Bounding an observable with 2-RDM conditions: 6 electrons in 5 orbitals of formyl cyanide with its C2–C3 bond stretched to 2.35 Å

Formyl cyanide (C₂HNO, SMILES O=CC#N, with its heavy atoms numbered from the left), with its C2–C3 bond stretched from 1.45 to 2.35 Å. Bond lengths in Å: O–C2 1.20; C3–N 1.15. We keep 6 electrons in 5 delocalized RHF/6-31G orbitals, named by their main parts, and freeze the other 22. Filled in the mean field: 1 = σ(C2–C3) − sp(N), 2 = σ(C2–C3) + sp(N), 3 = π(C3–N). Empty: 4 = σ*(O–C2–C3), 5 = π*(C3–N).

H = Σ h_pq E_pq + ½ Σ (pq|rs)(E_pq E_rs − δ_qr E_ps), where E_pq = a_p†a_q + b_p†b_q, and a and b annihilate up and down electrons. Our bounds are for this finite model, defined by these rounded integrals, with h_pq = h_qp, (pq|rs) = (qp|rs) = (rs|pq) and all others zero. Repulsion integrals under 3 were replaced by their mean field. All energies are in millihartree.
h11 = −2670, h22 = −2261, h33 = −2565, h44 = −1502, h55 = −2241, h12 = 182, h14 = 88, h24 = 339, h35 = 165
(11|11) = 588, (11|22) = 361, (11|33) = 467, (11|44) = 229, (11|55) = 485, (22|22) = 427, (22|33) = 362, (22|44) = 381, (22|55) = 398, (33|33) = 519, (33|44) = 253, (33|55) = 525, (44|44) = 513, (44|55) = 281, (55|55) = 556
(12|12) = 132, (13|13) = 42, (14|14) = 23, (15|15) = 63, (23|23) = 26, (24|24) = 106, (25|25) = 33, (34|34) = 8, (35|35) = 159, (45|45) = 14
(11|12) = −142, (11|14) = 7, (11|24) = −74, (11|35) = −115, (22|12) = 51, (22|14) = −28, (22|24) = −53, (22|35) = 45, (33|12) = −49, (33|14) = −23, (33|24) = −90, (33|35) = −42, (44|12) = 92, (44|14) = 3, (44|23) = −3, (44|24) = 60, (44|35) = 63, (55|12) = −35, (55|14) = −32, (55|24) = −105, (55|35) = −21
(12|14) = −31, (12|24) = −3, (12|35) = 114, (13|15) = −29, (13|23) = −7, (13|25) = 29, (13|34) = −5, (13|45) = −10, (14|24) = 41, (14|35) = −35, (15|23) = 36, (15|34) = −11, (15|45) = −13, (23|25) = 12, (23|34) = −11, (23|45) = −14, (24|35) = −25, (25|34) = −12, (25|45) = −19, (34|45) = 9

We want two-sided bounds on A = s3, the probability that π(C3–N) is singly occupied, in the lowest singlet. Which conditions matter for it? The variational 2-RDM (two-electron reduced density matrix) lower bound, or bootstrap, is a semidefinite program. Its unknowns are the one- and two-body moments (expectation values), and it minimizes ⟨H⟩ under conditions that the true state meets. The moments that it finds, the minimizer, need not be those of any state. They can be taken real, and averaged over spin rotations. We start with the sum rules ⟨N⟩ = 6, ⟨E_pq N⟩ = 6⟨E_pq⟩ and ⟨S²⟩ = 0, and with ⟨O†O⟩ ≥ 0 for every O that removes two electrons (the P condition), adds two (Q) or moves one (G). To bound A, we minimize ⟨A⟩ or ⟨−A⟩ instead, with the ceiling ⟨H⟩ ≤ −9154.41, which is just above the energy of the trial state. At each step we try further conditions, going on to larger ones, up to a limit, if none gains much. We shortlist them by their results, and from that list keep the cheapest that narrows the range at least half as much as the best. Tables also give the gain in the energy bound.

For orbital 1, say, α1 = a1†a1, β1 = b1†b1, α1′ = 1 − α1, n1 = E11, m1 = 2 − n1, S1 is its spin, and s1 and d1 project on single and double occupation. A configuration lists the number of electrons in each orbital. We compare with a trial state, here the lowest singlet eigenvector, at −9154.416. Its main configurations, with their weights rounded down, are 22200 93.2%, 22002 2.9%, 20220 1.7%, 11220 0.43%, 21210 0.42%, 12111 0.38%. Numbers are computed in floating point unless they are called proved. Proved bounds are rounded outwards. Unproved energies and gains can be off by 1 in their last digit, as we round them so that they add up. Working uses the printed numbers, an expectation value given without working uses the unrounded moments, and a 0 may be a small number rounded.

The trial state has ⟨A⟩ = 0.0080. Adding λA to H, made Hermitian, would change its energy by λ⟨A⟩ − ½χλ² to second order, with χ = 0.0227 per hartree. So actual states with a small extra energy g can shift ⟨A⟩ by about √(2χg). P, Q and G bound the energy by −9157.960, which is g = 3.550 below the ceiling, and that suggests a range of ±0.0127. Diagonalizing H + λA for all λ shows that actual singlet states within that g shift it by −0.0076 and +0.0183 at most.

Step 1. The range is 0.0000 to 0.0365, a width of 0.0365. We always look at the end that is further from the trial state's value. Here that is the upper end, the minimizer of ⟨−A⟩. We show a few of the moments, rounded, in units of 10⁻⁴. We mostly pick ones that differ a lot from the trial state's, or that A or a test below depends on.
moment | meaning | trial state | minimizer
n4 | electrons in σ*(O–C2–C3) | 587 | 915
s3 | π(C3–N) singly occupied | 80 | 365
m3n5 | holes in π(C3–N) times electrons in π*(C3–N) | 1290 | 1491
n4n5 | electrons in σ*(O–C2–C3) times electrons in π*(C3–N) | 121 | 582
S3·S4 | spin correlation of π(C3–N) and σ*(O–C2–C3) | 6 | −135
E21m3 | an electron from orbital 1 to orbital 2, times holes in π(C3–N) | −50 | −201
E41E53 | electrons from orbital 1 to σ*(O–C2–C3) and from π(C3–N) to π*(C3–N) | 965 | 1428
Against the trial state, the minimizer changes the terms of H that move no electrons by +17.01. Among the others, it saves most on moving two electrons from orbital 1 and π(C3–N) to σ*(O–C2–C3) and π*(C3–N) (−3.49), then an electron from orbital 2 to σ*(O–C2–C3) (−2.46), then an electron from orbital 1 to orbital 2 (−2.25).
With K = n4 + n5 electrons excited, ⟨K(K − 1)⟩/⟨K⟩ would be 1 for double excitations alone. It is 1.03 in the trial state and 1.40 in the minimizer, whose excitations come in larger bunches.

In the first two steps we search separately for broken equations ⟨[H, E_pq]⟩ = 0, and may reserve a numbered test for one of them, even if other kinds of test promise more. To find the other numbered tests, we scan thousands of simple inequalities at the minimizer, and pick a few that it breaks, favouring short ones with a large estimated gain.

(1) An eigenstate's energy doesn't change to first order when π*(C3–N) is rotated into π(C3–N), so ⟨[H, E35]⟩ = 0. We write out the commutator's largest terms, with the moments as plain numbers, and add the others last.
⟨[H, E35]⟩ = ⟨−728 E53 − 117 n4 − 391 E21 − 21 E53² + 74 E42 + 78 m2 + 228 E21m3 + …⟩ = −728(0.0253) − 117(0.0915) − 391(−0.0216) − 21(−0.3385) + 74(0.079) + 78(0.0593) + 228(−0.0201) + 0.99 ≈ −6.69, which is impossible.

(2) X = α3′ + β4 − α5 takes integer values, so X(X − 1) ≥ 0.
⟨½X(X − 1)⟩ = ⟨α5 + α3′β4 − α3′α5 − β4α5⟩ = 427 + 97 − 383 − 171 = −30, which is impossible. The trial state gives 22.9.

Erdahl's T1 condition is ⟨O†O + OO†⟩ ≥ 0 for any sum O of products of three annihilators. The three-body terms cancel.
(3) This tests the amplitude for moving a pair from orbital 1 to π(C3–N) with the T1 operators u = a3b3a5 and v = a1b1a5, writing (u,v) for ⟨u†v + vu†⟩.
(u,u) = ⟨α3β3α5 + α3′β3′α5′⟩ = ⟨α5 + α3′β3′ − α3′α5 − β3′α5⟩ = 427 + 302 − 383 − 363 = −17, which is already impossible
(v,v) = ⟨α1β1α5 + α1′β1′α5′⟩ = ⟨α5 + α1′β1′ − α1′α5 − β1′α5⟩ = 427 + 51 − 65 − 79 = 334
(u,v) = ⟨a3†b3†b1a1⟩ = 109
For O = 3u − v, (O,O) = 9(−17) + 334 − 6(109) = −473, which is impossible. The trial state gives 60.

T2 is like T1, but for products of a creator followed by two annihilators. Braces limit O to some orbitals. Three sets in braces give the orbitals for each of O's three factors. Doublet or quartet limits O to that spin. We can ask that a few orbitals have a positive reduced density matrix, with only the electron numbers and spins that the other orbitals can complete. Its higher moments are new unknowns, shared with any other condition on those orbitals. The Brillouin conditions are ⟨[H, E_pq]⟩ = 0, which holds in any eigenstate.
A condition's cost is its number of Lagrange multipliers: one for an equation or inequality, and r(r + 1)/2 for each spin block with r rows, which makes 1000 for P, Q and G.
To search for good orbitals for a type of condition, we estimate the gains of many choices for the end that we look at, solve with up to three of the most promising, and list the best for that end. Other candidates may just take the orbitals of a numbered test. In all we solve with 15 conditions, and list 10.
condition | cost | energy gain | least ⟨A⟩ | greatest ⟨A⟩ | width
(3) alone | 1 | 0.000 | 0.0000 | 0.0324 | 0.0324
(1) alone | 1 | 0.000 | 0.0000 | 0.0364 | 0.0364
Brillouin conditions | 10 | 0.000 | 0.0001 | 0.0364 | 0.0363
(2) for every choice of orbitals | 30 | 0.000 | 0.0000 | 0.0352 | 0.0352
T1 on {1,3,5} | 37 | 0.088 | 0.0000 | 0.0312 | 0.0312
quartet T2 on {3,4,5} | 45 | 0.406 | 0.0000 | 0.0323 | 0.0323
quartet T1 | 55 | 0.000 | 0.0000 | 0.0365 | 0.0365
density matrix of {3,4,5} | 91 | 0.523 | 0.0000 | 0.0305 | 0.0305
density matrix of {1,2,4} | 91 | 0.731 | 0.0000 | 0.0275 | 0.0275
T2 on {4,5}†{5}{1,2,3} | 99 | 0.815 | 0.0000 | 0.0275 | 0.0275
The Brillouin conditions close 0% of the energy gap, and 1% of the range. We keep T1 on {1,3,5}.

Step 2. We look at the upper end, the minimizer of ⟨−A⟩.
moment | meaning | trial state | minimizer
d5 | π*(C3–N) doubly occupied | 326 | 368
s3 | π(C3–N) singly occupied | 80 | 312
m2n4 | holes in orbital 2 times electrons in σ*(O–C2–C3) | 900 | 1098
n4n5 | electrons in σ*(O–C2–C3) times electrons in π*(C3–N) | 121 | 612
E41E53 | electrons from orbital 1 to σ*(O–C2–C3) and from π(C3–N) to π*(C3–N) | 965 | 1563
⟨K(K − 1)⟩/⟨K⟩ is 1.42, against 1.03 in the trial state.

(4) W = 2 S4·S5 + S3·S5 vanishes unless π*(C3–N) has an unpaired electron. If only orbital 4 has one too, W ≥ −3/2, and if only 3 has, W ≥ −¾. If both have, W is ¾ in the quartet and −¾ ± ½√3 in the doublets. So, rounding down, W ≥ −(13/8) s5.
⟨(13/8) s5 + 2 S4·S5 + S3·S5⟩ = (13/8)(141) + 2(−110) + (−47) ≈ −38, which is impossible. The trial state gives 15.

(5) This tests the amplitude for moving an electron from orbital 1 to orbital 2 with the T1 operators u = a2a4b4, v = a1a4b4 and w = a2a5b5.
(u,u) = ⟨α2α4β4 + α2′α4′β4′⟩ = ⟨α2′ − α2′α4 − α2′β4 + α4β4⟩ = 301 − 290 − 259 + 268 = 20
(v,v) = ⟨α1α4β4 + α1′α4′β4′⟩ = ⟨α1′ − α1′α4 − α1′β4 + α4β4⟩ = 118 − 115 − 96 + 268 = 175
(w,w) = ⟨α2α5β5 + α2′α5′β5′⟩ = ⟨α2′ − α2′α5 − α2′β5 + α5β5⟩ = 301 − 112 − 130 + 368 = 427
(u,v) = ⟨−a2†a1 + a2†a1α4 + a2†a1β4⟩ = −(−100) + (−94) + (−98) = −92
(u,w) = ⟨a5†b5†b4a4⟩ = 79
(v,w) = 0
For O = 6u + 3v − w, (O,O) = 36(20) + 9(175) + 427 + 36(−92) − 12(79) − 6(0) = −1538, which is impossible. The trial state gives 538.

A triangle inequality says that the probabilities of an occupation pattern on three spin orbitals and of its opposite have a nonnegative sum.
We solve with 16 conditions, and list 10.
condition | cost | energy gain | least ⟨A⟩ | greatest ⟨A⟩ | width
(5) alone | 1 | 0.000 | 0.0000 | 0.0292 | 0.0292
(4) alone | 1 | 0.061 | 0.0000 | 0.0310 | 0.0310
Brillouin conditions | 10 | 0.001 | 0.0001 | 0.0310 | 0.0309
T1 on {1,2,4} | 37 | 0.287 | 0.0000 | 0.0266 | 0.0266
T1 on {1,2}{4,5}{4,5} | 39 | 0.013 | 0.0000 | 0.0284 | 0.0284
quartet T2 on {3,4,5} | 45 | 0.328 | 0.0000 | 0.0285 | 0.0285
(4) for every choice of orbitals | 60 | 0.061 | 0.0000 | 0.0310 | 0.0310
doublet T2 on {5}†{3,5}{1,2,4} | 78 | 0.718 | 0.0000 | 0.0280 | 0.0280
T2 on {4,5}†{5}{1,2,3} | 99 | 0.924 | 0.0000 | 0.0268 | 0.0268
all triangle inequalities | 240 | 0.000 | 0.0000 | 0.0307 | 0.0307
We keep T1 on {1,2,4}.

Step 3. We look at the upper end, the minimizer of ⟨−A⟩.
moment | meaning | trial state | minimizer
n4 | electrons in σ*(O–C2–C3) | 587 | 822
s3 | π(C3–N) singly occupied | 80 | 266
m3n4 | holes in π(C3–N) times electrons in σ*(O–C2–C3) | 119 | 487
E23E54 | electrons from π(C3–N) to orbital 2 and from σ*(O–C2–C3) to π*(C3–N) | 401 | 634
E41E53 | electrons from orbital 1 to σ*(O–C2–C3) and from π(C3–N) to π*(C3–N) | 965 | 1419
⟨K(K − 1)⟩/⟨K⟩ is 1.30, against 1.03 in the trial state.

(6) This tests the amplitude for moving two electrons from π(C3–N) and σ*(O–C2–C3) to orbital 2 and π*(C3–N) with the T2 operators u = b5†a3a5, v = b4†a2a5 and w = b4†a1a5.
(u,u) = ⟨α3α5β5′ + α3′α5′β5⟩ = ⟨α5 − α3′α5 + α3′β5 − α5β5⟩ = 438 − 369 + 342 − 369 = 42
(v,v) = ⟨α2β4′α5 + α2′β4α5′⟩ = ⟨α5 + α2′β4 − α2′α5 − β4α5⟩ = 438 + 256 − 92 − 150 = 452
(w,w) = ⟨α1β4′α5 + α1′β4α5′⟩ = ⟨α5 + α1′β4 − α1′α5 − β4α5⟩ = 438 + 58 − 58 − 150 = 288
(u,v) = ⟨−a2†b5†b4a3⟩ = −172
(u,w) = ⟨−a1†b5†b4a3⟩ = −78
(v,w) = ⟨−a2†a1β4 + a2†a1α5⟩ = −(−95) + (−29) = 66
For O = 6u + 2v + w, (O,O) = 36(42) + 4(452) + 288 + 24(−172) + 12(−78) + 4(66) = −1192, which is impossible. The trial state gives 509.

We solve with 14 conditions, and list 8.
condition | cost | energy gain | least ⟨A⟩ | greatest ⟨A⟩ | width
(6) alone | 1 | 0.445 | 0.0000 | 0.0239 | 0.0239
(6) with any coefficients | 6 | 0.974 | 0.0000 | 0.0239 | 0.0239
Brillouin conditions | 10 | 0.002 | 0.0001 | 0.0264 | 0.0263
T1 on {4,5}{4,5}{1,2,3} | 84 | 0.981 | 0.0000 | 0.0226 | 0.0226
density matrix of {2,4,5} | 91 | 0.574 | 0.0000 | 0.0236 | 0.0236
doublet T2 on {3,5}†{1,4}{1,2,4} | 136 | 1.086 | 0.0000 | 0.0249 | 0.0249
T2 on {2,4,5}†{5}{1,2,3} | 216 | 1.035 | 0.0000 | 0.0233 | 0.0233
all triangle inequalities | 240 | 0.000 | 0.0000 | 0.0266 | 0.0266
We keep (6) alone.

Step 4. We look at the upper end, the minimizer of ⟨−A⟩.
moment | meaning | trial state | minimizer
s3 | π(C3–N) singly occupied | 80 | 239
m2n4 | holes in orbital 2 times electrons in σ*(O–C2–C3) | 900 | 1027
n4n5 | electrons in σ*(O–C2–C3) times electrons in π*(C3–N) | 121 | 418
S4·S5 | spin correlation of σ*(O–C2–C3) and π*(C3–N) | −49 | −129
E41E53 | electrons from orbital 1 to σ*(O–C2–C3) and from π(C3–N) to π*(C3–N) | 965 | 1467
⟨K(K − 1)⟩/⟨K⟩ is 1.24, against 1.03 in the trial state.

(7) This tests the amplitude for moving an electron from orbital 2 to σ*(O–C2–C3) with the T2 operators u = b5†a4a5, v = b5†a2a5 and w = b3†a3a4.
(u,u) = ⟨α4α5β5′ + α4′α5′β5⟩ = ⟨β5 + α4α5 − α4β5 − α5β5⟩ = 444 + 62 − 148 − 348 = 10
(v,v) = ⟨α2α5β5′ + α2′α5′β5⟩ = ⟨α5 − α2′α5 + α2′β5 − α5β5⟩ = 444 − 77 + 81 − 348 = 100
(w,w) = ⟨α3β3′α4 + α3′β3α4′⟩ = ⟨α3′ − α3′β3′ − α3′α4 + β3′α4⟩ = 417 − 297 − 96 + 91 = 115
(u,v) = ⟨a4†a2α5 − a4†a2β5⟩ = −13 − 31 = −44
(u,w) = ⟨a3†b5†b3a5⟩ = 24
(v,w) = 0
For O = 5u + 2v − w, (O,O) = 25(10) + 4(100) + 115 + 20(−44) − 10(24) − 4(0) = −355, which is impossible. The trial state gives 105.

(8) This tests the amplitude for moving an electron from orbital 1 to orbital 2 with the T1 operators u = a2a4b4, v = a1a4b4 and w = a3b4a5.
(u,u) = ⟨α2α4β4 + α2′α4′β4′⟩ = ⟨α2′ − α2′α4 − α2′β4 + α4β4⟩ = 292 − 266 − 247 + 253 = 32
(v,v) = ⟨α1α4β4 + α1′α4′β4′⟩ = ⟨α1′ − α1′α4 − α1′β4 + α4β4⟩ = 112 − 76 − 63 + 253 = 226
(w,w) = ⟨α3β4α5 + α3′β4′α5′⟩ = ⟨α3′ − α3′β4 − α3′α5 + β4α5⟩ = 417 − 91 − 366 + 148 = 108
(u,v) = ⟨−a2†a1 + a2†a1α4 + a2†a1β4⟩ = −(−113) + (−97) + (−93) = −77
(u,w) = ⟨−a3†a5†a4a2⟩ = −35
(v,w) = ⟨−a3†a5†a4a1⟩ = −30
For O = 3u + v + w, (O,O) = 9(32) + 226 + 108 + 6(−77) + 6(−35) + 2(−30) = −110, which is impossible. The trial state gives 24.6.

The stability condition is ⟨[O†, [H, O]]⟩ ≥ 0 for every combination O of the E_pq, which keeps N and S and so can't lower the energy.
We solve with 19 conditions, and list 10. From a long list like this one we also drop some at random, but never the best of all for that end.
condition | cost | energy gain | least ⟨A⟩ | greatest ⟨A⟩ | width
(8) alone | 1 | 0.000 | 0.0000 | 0.0234 | 0.0234
Brillouin conditions | 10 | 0.001 | 0.0001 | 0.0236 | 0.0235
density matrix of {1,2,4} | 91 | 0.371 | 0.0000 | 0.0217 | 0.0217
T2 on {3,5}†{2,4}{3,5} | 172 | 0.611 | 0.0009 | 0.0231 | 0.0222
T2 on {2,4,5}†{5}{1,2,3} | 216 | 0.590 | 0.0000 | 0.0233 | 0.0233
stability condition | 325 | 0.000 | 0.0000 | 0.0239 | 0.0239
density matrices of {1,2,3}, {1,2,4}, {2,4,5} and {3,4,5} | 364 | 0.866 | 0.0000 | 0.0198 | 0.0198
T2 on {2,3,5}†{2,4}{1,2,4,5} | 786 | 1.292 | 0.0002 | 0.0209 | 0.0207
quartet T2 on {1,2,3,4}†{1,3,4,5}{2,3,4,5} | 820 | 2.085 | 0.0039 | 0.0154 | 0.0115
all of T1 | 875 | 2.244 | 0.0039 | 0.0139 | 0.0100
We keep quartet T2 on {1,2,3,4}†{1,3,4,5}{2,3,4,5}.

Step 5. We look at the upper end, the minimizer of ⟨−A⟩.
moment | meaning | trial state | minimizer
n4 | electrons in σ*(O–C2–C3) | 587 | 685
s3 | π(C3–N) singly occupied | 80 | 154
S4·S5 | spin correlation of σ*(O–C2–C3) and π*(C3–N) | −49 | −92
E41E53 | electrons from orbital 1 to σ*(O–C2–C3) and from π(C3–N) to π*(C3–N) | 965 | 1233
E52E43 | electrons from orbital 2 to π*(C3–N) and from π(C3–N) to σ*(O–C2–C3) | 697 | 1058

T2′ extends T2 by letting each of its two squares add its own single annihilators, on any of the same orbitals, to O.
We solve with 17 conditions, and list 10.
condition | cost | energy gain | least ⟨A⟩ | greatest ⟨A⟩ | width
Brillouin conditions | 10 | 0.000 | 0.0041 | 0.0152 | 0.0111
T2′ on {1,2} | 81 | 0.000 | 0.0039 | 0.0154 | 0.0115
T1 on {1,2,4,5} | 220 | 0.066 | 0.0041 | 0.0150 | 0.0109
all triangle inequalities | 240 | 0.000 | 0.0039 | 0.0154 | 0.0115
T1 on {2,3}{1,3,4}{1,2,4,5} | 480 | 0.090 | 0.0040 | 0.0149 | 0.0109
quartet T2 on {1,3,4,5}†{1,3,4,5}{2,3,4,5} | 820 | 0.173 | 0.0044 | 0.0142 | 0.0098
all of T1 | 875 | 0.271 | 0.0047 | 0.0133 | 0.0086
T2′ on {1,2,3,5}†{1,4,5}{3,4,5} | 2511 | 0.167 | 0.0043 | 0.0142 | 0.0099
T2′ on {1,2,4,5} | 2928 | 0.170 | 0.0045 | 0.0147 | 0.0102
all of T2 | 9150 | 0.601 | 0.0067 | 0.0096 | 0.0029
We keep all of T2.

For comparison, we add whole conditions to P, Q and G in place of ours.
condition | cost | energy gap | width | width with the Brillouin conditions too
all of T1 | 875 | 0.480 | 0.0100 | 0.0096
all of T2′ | 10455 | 0.038 | 0.0029 | 0.0028

For the conditions that we kept, the Lagrange multipliers write A and −A as constants plus terms with nonnegative expectation values (sum-of-squares certificates, too long to print). Rounding them and the trial state, checking in exact arithmetic and rounding the result outwards proves 0.0067 ≤ ⟨A⟩ ≤ 0.0097.